Band bottom of a hexagonal array of quantum dots with space group P3₂12

A particle in the infinite continuum has H = −∇²/(4π²) + V. The cell is spanned by two unit vectors 120° apart and a perpendicular one of length 1. With centres in fractional coordinates, V = −3 in balls of radius 0.14 centred at (0.1, 1/3, 1/30), (0.1, 23/30, 29/30), (7/30, 1/3, 19/30), (7/30, 0.9, 11/30), (2/3, 23/30, 0.7) and (2/3, 0.9, 0.3); and V = 0 elsewhere. Bound its least energy E₀.

Bounds are rounded outwards (lower ones down, upper ones up), and each term in a sum's upper bound is rounded up. Percentage widths come from the printed numbers.

The balls fill f = 6×(4π/3)×0.14³/(√3/2) ≈ 0.07963 of the cell. So ⟨V⟩ ≈ −0.2389, its variance is σ² ≈ 0.6596, and −3 ≤ E₀ ≤ −0.238. Wave vectors are listed in the reciprocal basis, so exp(2πi G·r) is periodic for integers G = (h, j, l), and |G|² = (4/3)[h² + hj + j² + 0.75l²]. The ground state is periodic, and every wave but the constant has kinetic energy t = |G|² ≥ 1. Temple's bound fails, since 1 − 3 doesn't exceed ⟨V⟩. Capping all those t at 1 lowers H to 1 + V minus the projector on the constant. So E is a lower bound if 1 + V − E is positive, with harmonic mean at least 1. At E = −2.114 that mean is 1/(0.07963/0.114 + 0.92037/3.114) ≈ 1.0060.

The Fourier coefficients are V(G) = V f F S, where F = 3(sin x − x cos x)/x³ at x = 2π|G| × radius, and S is the mean of exp(−2πi G·r) over the centres. Let w sum |V(G)|² over a set of equivalent G, so that by Parseval the w total σ². Among the first shells, it vanishes for (0, 0, 1) and (0, 0, 2). Off the constant, H ≥ t − 3, so by the Schur complement any E below −2 with Σ w/(t − 3 − E) ≤ ⟨V⟩ − E is a lower bound. Try E = −2.001, with F and w calculated from unrounded values:

G | count | t | x | F | S | w | w/(t − 0.999) ≤
(1, 0, 0) | 6 | 4/3 | 1.02 | 0.901 | 0.138 − 0.239i | 0.02111 | 0.0632
(1, 0, 1) | 12 | 7/3 | 1.34 | 0.831 | 0.292 − 0.059i | 0.041935 | 0.0315
(1, 1, 0) | 6 | 4 | 1.76 | 0.723 | −0.386 | 0.02665 | 0.0089
(2, −1, 1) | 6 | 5 | 1.97 | 0.663 | 0.135 + 0.234i | 0.01094 | 0.0028
(1, 1, 1) | 6 | 5 | 1.97 | 0.663 | 0.028 − 0.049i | 0.000478 | 0.0002
(2, 0, 0) | 6 | 16/3 | 2.03 | 0.644 | −0.390 − 0.675i | 0.086198 | 0.0199
(1, 0, 2) | 12 | 16/3 | 2.03 | 0.644 | 0.378 − 0.378i | 0.080974 | 0.0187

The remaining 0.3913, or 59% of σ², has t ≥ 19/3 and adds at most 0.0734. The total, 0.2186, is under ⟨V⟩ − E ≥ 1.7621, so E₀ ≥ −2.001, which beats −2.114.

In real space, cut out a ball of radius 0.21 around each dot, with a free (Neumann) wall, which can only lower the energy. These don't overlap, and H ≥ 0 between them. At E = −1.024 the radial solution sin(qr)/r has q ≈ 8.832, no node, and u′/u ≈ −4.075 at r = 0.14. The outer solution, with decay rate 6.358 and no slope at the wall, has the lower value −4.079 there. Joined, they make a positive u with Hu ≥ Eu, so E₀ ≥ −1.024, which is better than −2.001.

Now keep all waves below t = Λ, and write [g] for a function's matrix in them. Schur's bound subtracts ([V²] − [V]²)/(Λ − 3 − E) from [V]. Capping the kinetic energy at Λ replaces [V] by [1/(Λ + V − E)]⁻¹ − Λ + E, since a positive g is at least [1/g]⁻¹. Either way, E is a lower bound if t plus that matrix has no eigenvalue below E.

waves | Λ | Ritz (upper) | Schur | capped | width/(⟨V⟩ − E₀) | time
1 | 1 | −0.23 | −2.32 | −2.12 | 1274% | 3 ms
21 | 4 | −0.27 | −0.77 | −0.67 | 270% | 9 ms
59 | 19/3 | −0.33 | −0.55 | −0.49 | 108% | 11 ms
145 | 12 | −0.367 | −0.426 | −0.416 | 33% | 55 ms
405 | 25 | −0.386 | −0.399 | −0.398 | 8.1% | 0.7 s
1057 | 44 | −0.3872 | −0.3931 | −0.3929 | 3.8% | 14 s

So −0.3929 ≤ E₀ ≤ −0.3872. The table's percentages take ⟨V⟩ − E₀ as 0.1483. From 145 waves on, the width falls about as Λ^−1.7. The Ritz state has kinetic energy 0.21, and 20% of its weight in the balls, which fill 8.0%.

Second-order perturbation theory has Σw/t ≈ 0.01583 + 0.01797 + 0.00666 + 0.00219 + 0.00010 + 0.01616 + 0.01518, plus at most 0.0618. Its energy, in [−0.375, −0.312], is provably too high.

At other strengths:

V scaled by | ⟨V⟩ | capped, one wave | E₀ from 405 waves
−1 | 0.239 | 0.060 | [0.1640, 0.1677]
0.25 | −0.060 | −0.150 | [−0.0670, −0.0664]
1 | −0.239 | −2.114 | [−0.398, −0.386]
4 | −0.956 | −11.087 | [−5.55, −5.18]